The anatomy of a DQG certificate for singlet nitroxyl (HNO) with N–O at 1.7 Å, (12e, 9o)

The model geometry, chosen for the singlet, is Cs, with these bond lengths in Å: N–O 1.19; N–H 1.07. Angle: H–N–O 109°. From there N–O is set to 1.7 Å, the pieces moving rigidly. H is the Coulomb Hamiltonian of 12 electrons in the 9 natural orbitals of a ¹A′ CASSCF/cc-pVDZ solution, with 2 inner orbitals (2 a′) kept full. This finite model is defined by its integrals in double precision, and its lower bounds say nothing about the continuum.

Orbitals (Cs labels; main atomic weights):
1 (a′): on O; O 2p 67%, O 2s 19%
2 (a′): on O; O 2s 71%, O 2p 26%
3 (a′): on N; N 2s 71%, N 2p 10%
4 (a′): σ(N–H); N 2p 60%, H 1s 36%
5 (a′): σ(N–O); O 2p 54%, N 2p 45%
6 (a″): π(N–O); O 2p 55%, N 2p 45%
7 (a″): π*(N–O); N 2p 55%, O 2p 45%
8 (a′): σ*(N–O); N 2p 49%, O 2p 43%
9 (a′): σ*(N–H); H 1s 57%, N 2p 30%

The determinant Φ with occupations |222222000⟩ lies at −129.5748 hartree. E is H's lowest singlet eigenvalue, in millihartree (mEh) from there, and −E will be called the correlation energy. Which spin and symmetry blocks of the D, Q and G conditions carry the lower bound, and which squares hold its slack?

Energy bounds are rounded outwards (lower ones down, upper ones up). The gaps and percentages that follow come from the printed numbers, except the channels' shares in Φ and Ψ, which are rounded to add up to 100%.

⟨H⟩ is linear in the one- and two-electron density matrices (the moments), so its minimum under conditions that every state obeys is a lower bound, here certified in interval arithmetic. The minimizing moments are called the optimum. With annihilators a, occupations n = a†a and their total N, ⟨B†B⟩ ≥ 0 for any linear combination B of monomials aa (D), a†a† (Q) or a†a (G). The moments are spin-invariant, and obey the sum rules ⟨X(N − 12)⟩ = ⟨XS_z⟩ = 0 for X = 1 or a†a. So the 12 electrons form 21 singlet and 45 triplet pairs, and the 6 holes 6 and 9. The singlet operators are P(p,q) = (a_p↑a_q↓ + a_q↑a_p↓)/√2, P(p,p) = a_p↑a_p↓ and C(p,q) = (a†_p↑a_q↑ + a†_p↓a_q↓)/√2, and the triplets are represented by R(p,q) = a_p↑a_q↑ and M(p,q) = a†_p↑a_q↓. Each condition thus splits into a singlet and a triplet channel, which are matrices with a row for each operator.

Full CI (1,316 ¹A′ functions) gives a state Ψ with the leading weights |222222000⟩ 0.747, |222220200⟩ 0.138, |222211110⟩ 0.041, |222202020⟩ 0.030, |222200220⟩ 0.019, |222022002⟩ 0.0090 and occupations 1.998, 1.998, 1.992, 1.970, 1.853, 1.635, 0.371, 0.152, 0.031. Another singlet lies only about 35 mEh higher, so an optimum may resemble a mixture of states more than Ψ. Ψ proves E ≤ −256.8 and is numerically exact, so a lower bound's gap to that is its own slack. DQG gives E ≥ −280.1 in 1.0 s, a gap of 23.3 mEh, or 9.1% of the correlation energy.

The multipliers found write H − L = Σ w B†B, with L the bound and w ≥ 0 in mEh, up to the sum rules and the spin average. So in Φ the squares add up to −L = 280.1 mEh. These are the largest, with the leading terms of each normalized B (all such details are uncertified).
block | terms of B that annihilate Φ | its other terms | w | ⟨B†B⟩ in Φ | product
G singlet A′ | 0.46 C(5,8) − 0.40 C(9,9) + 0.35 C(6,7) + … | −0.37 C(4,4) + 0.25 C(7,6) + 0.22 C(2,2) + 0.21 C(1,1) + 0.16 C(8,5) + … | 1836 | 0.090 | 165
G singlet A′ | 0.84 C(4,9) − 0.28 C(9,9) + 0.17 C(3,4) + … | −0.25 C(4,4) + 0.11 C(9,4) + 0.10 C(5,5) + 0.09 C(3,3) − 0.06 C(8,5) + … | 845 | 0.021 | 17.7
G singlet A′ | 0.46 C(4,9) + 0.42 C(5,8) + 0.33 C(9,9) + … | 0.32 C(4,4) + 0.16 C(7,6) − 0.16 C(5,5) + 0.10 C(8,5) − 0.09 C(3,3) + … | 428 | 0.037 | 15.8
Q singlet A′ | 0.78 P†(3,3) + 0.44 P†(1,3) + 0.16 P†(4,4) + … | 0.10 P†(7,7) + 0.08 P†(8,8) + 0.05 P†(9,9) − 0.03 P†(8,9) | 701 | 0.021 | 14.7
That is 76% of the sum.

In Ψ they add up to the gap, and the bound would be exact if every B annihilated Ψ. These are the largest there.
block | terms of B that annihilate Φ | its other terms | w | ⟨B†B⟩ in Ψ | product
G singlet A′ | 0.46 C(5,8) − 0.40 C(9,9) + 0.35 C(6,7) + … | −0.37 C(4,4) + 0.25 C(7,6) + 0.22 C(2,2) + 0.21 C(1,1) + 0.16 C(8,5) + … | 1836 | 0.0021 | 3.86
Q singlet A′ | 0.78 P†(3,3) + 0.44 P†(1,3) + 0.16 P†(4,4) + … | 0.10 P†(7,7) + 0.08 P†(8,8) + 0.05 P†(9,9) − 0.03 P†(8,9) | 701 | 0.0018 | 1.26
G singlet A′ | 0.46 C(4,9) + 0.42 C(5,8) + 0.33 C(9,9) + … | 0.32 C(4,4) + 0.16 C(7,6) − 0.16 C(5,5) + 0.10 C(8,5) − 0.09 C(3,3) + … | 428 | 0.0024 | 1.03
G singlet A″ | 0.71 C(6,8) + 0.37 C(5,7) + 0.29 C(5,6) + … | 0.02 C(8,6) − 0.01 C(7,5) + 0.01 C(7,2) + 0.01 C(7,1) − 0.01 C(7,4) | 58.1 | 0.018 | 1.05
That is 31% of the sum.

Each channel's share of those two sums, over all its squares before rounding, and the bound without it:
channel | rows | in Φ | in Ψ | E ≥ without it | factor on the gap
D singlet | 45 | 3% | 3% | −282.2 | ×1.09
D triplet | 36 | < 1% | 1% | −280.1 | ×1.00
Q singlet | 45 | 17% | 20% | −360.1 | ×4.43
Q triplet | 36 | < 1% | 7% | −282.5 | ×1.10
G singlet | 81 | 73% | 56% | −1388 | ×48.5
G triplet | 81 | 7% | 13% | −290.5 | ×1.45

Without the G singlet, the optimum violates G, for example on orbitals 5 [σ(N–O)], 6 [π(N–O)], 7 [π*(N–O)] and 8 [σ*(N–O)]. Take B₁ = a†₇↑a₆↑, B₂ = a†₆↓a₇↓ and B₃ = a†₅↑a₈↑.
rounded mean of | Ψ | optimum
B₁†B₁ = n₆↑(1−n₇↑) = n₆↑ − n₆↑n₇↑ | 0.807 | 0.583
B₂†B₂ = (1−n₆↓)n₇↓ = n₇↓ − n₆↓n₇↓ | 0.175 | 0.365
B₃†B₃ = (1−n₅↑)n₈↑ = n₈↑ − n₅↑n₈↑ | 0.066 | 0.346
B₁†B₂ = a†₆↑a₇↑a†₆↓a₇↓ = a†₆↑a†₆↓a₇↓a₇↑ | −0.351 | −0.470
B₁†B₃ = a†₆↑a₇↑a†₅↑a₈↑ = −a†₅↑a†₆↑a₈↑a₇↑ | −0.034 | −0.426
B₂†B₃ = a†₇↓a₆↓a†₅↑a₈↑ = −a†₅↑a†₇↓a₈↑a₆↓ | 0.019 | −0.027
For B = B₁ + B₂ + B₃, the last column gives ⟨B†B⟩ = 0.583 + 0.365 + 0.346 − 2×0.470 − 2×0.426 − 2×0.027 = −0.552, against 0.316 in Ψ.

Without the Q singlet, the optimum violates Q, for example on orbitals 6 [π(N–O)] and 7 [π*(N–O)]. Take B₁ = a†₇↑a†₇↓ and B₂ = a†₆↑a†₆↓.
rounded mean of | Ψ | optimum
B₁†B₁ = (1−n₇↑)(1−n₇↓) = 1 − n₇↑ − n₇↓ + n₇↑n₇↓ | 0.792 | 0.529
B₂†B₂ = (1−n₆↑)(1−n₆↓) = 1 − n₆↑ − n₆↓ + n₆↑n₆↓ | 0.160 | 0.107
B₁†B₂ = a₇↓a₇↑a†₆↑a†₆↓ = a†₆↑a†₆↓a₇↓a₇↑ | −0.351 | −0.295
In the last column the cross term's size exceeds the Cauchy–Schwarz limit √(0.529×0.107) = 0.238. For B = B₁ + 2B₂, ⟨B†B⟩ = 0.529 + 4×0.107 − 4×0.295 = −0.223, against 0.028 in Ψ.

Without the G triplet, the optimum violates G, for example on orbitals 5 [σ(N–O)] and 6 [π(N–O)]. Take B₁ = a†₅↑a₅↓ and B₂ = a†₆↑a₆↓.
rounded mean of | Ψ | optimum
B₁†B₁ = (1−n₅↑)n₅↓ = n₅↓ − n₅↑n₅↓ | 0.023 | 0.021
B₂†B₂ = (1−n₆↑)n₆↓ = n₆↓ − n₆↑n₆↓ | 0.022 | 0.014
B₁†B₂ = a†₅↓a₅↑a†₆↑a₆↓ = a†₅↓a†₆↑a₆↓a₅↑ | −0.018 | −0.032
In the last column the cross term's size exceeds the Cauchy–Schwarz limit √(0.021×0.014) = 0.017. For B = B₁ + B₂, ⟨B†B⟩ = 0.021 + 0.014 − 2×0.032 = −0.029, against 0.009 in Ψ.

Without the Q triplet, the optimum violates Q, for example on orbitals 6 [π(N–O)] and 7 [π*(N–O)]. For B = a†₆↑a†₇↑, B†B = (1−n₆↑)(1−n₇↑) = 1 − n₆↑ − n₇↑ + n₆↑n₇↑ has the mean 0.008 in Ψ, but −0.007 in that optimum.

Without the D singlet, the optimum violates D, for example on orbitals 5 [σ(N–O)], 8 [σ*(N–O)] and 9 [σ*(N–H)]. Take B₁ = a₅↓a₅↑, B₂ = a₈↓a₈↑ and B₃ = a₉↓a₉↑.
rounded mean of | Ψ | optimum
B₁†B₁ = n₅↑n₅↓ | 0.904 | 0.900
B₂†B₂ = n₈↑n₈↓ | 0.053 | 0.050
B₃†B₃ = n₉↑n₉↓ | 0.012 | 0.017
B₁†B₂ = a†₅↑a†₅↓a₈↓a₈↑ | −0.206 | −0.210
B₁†B₃ = a†₅↑a†₅↓a₉↓a₉↑ | −0.003 | −0.037
B₂†B₃ = a†₈↑a†₈↓a₉↓a₉↑ | 0.002 | −0.003
For B = B₁ + 4B₂ + 2B₃, the last column gives ⟨B†B⟩ = 0.900 + 16×0.050 + 4×0.017 − 8×0.210 − 4×0.037 − 16×0.003 = −0.108, against 0.172 in Ψ.

Dropping a single symmetry block of G gives these lower bounds, and factors on the gap.
symmetry | rows | singlet | triplet
A′ | 53 | −1388 (×48.5) | −290.5 (×1.45)
A″ | 28 | −284.4 (×1.18) | −280.2 (×1.00)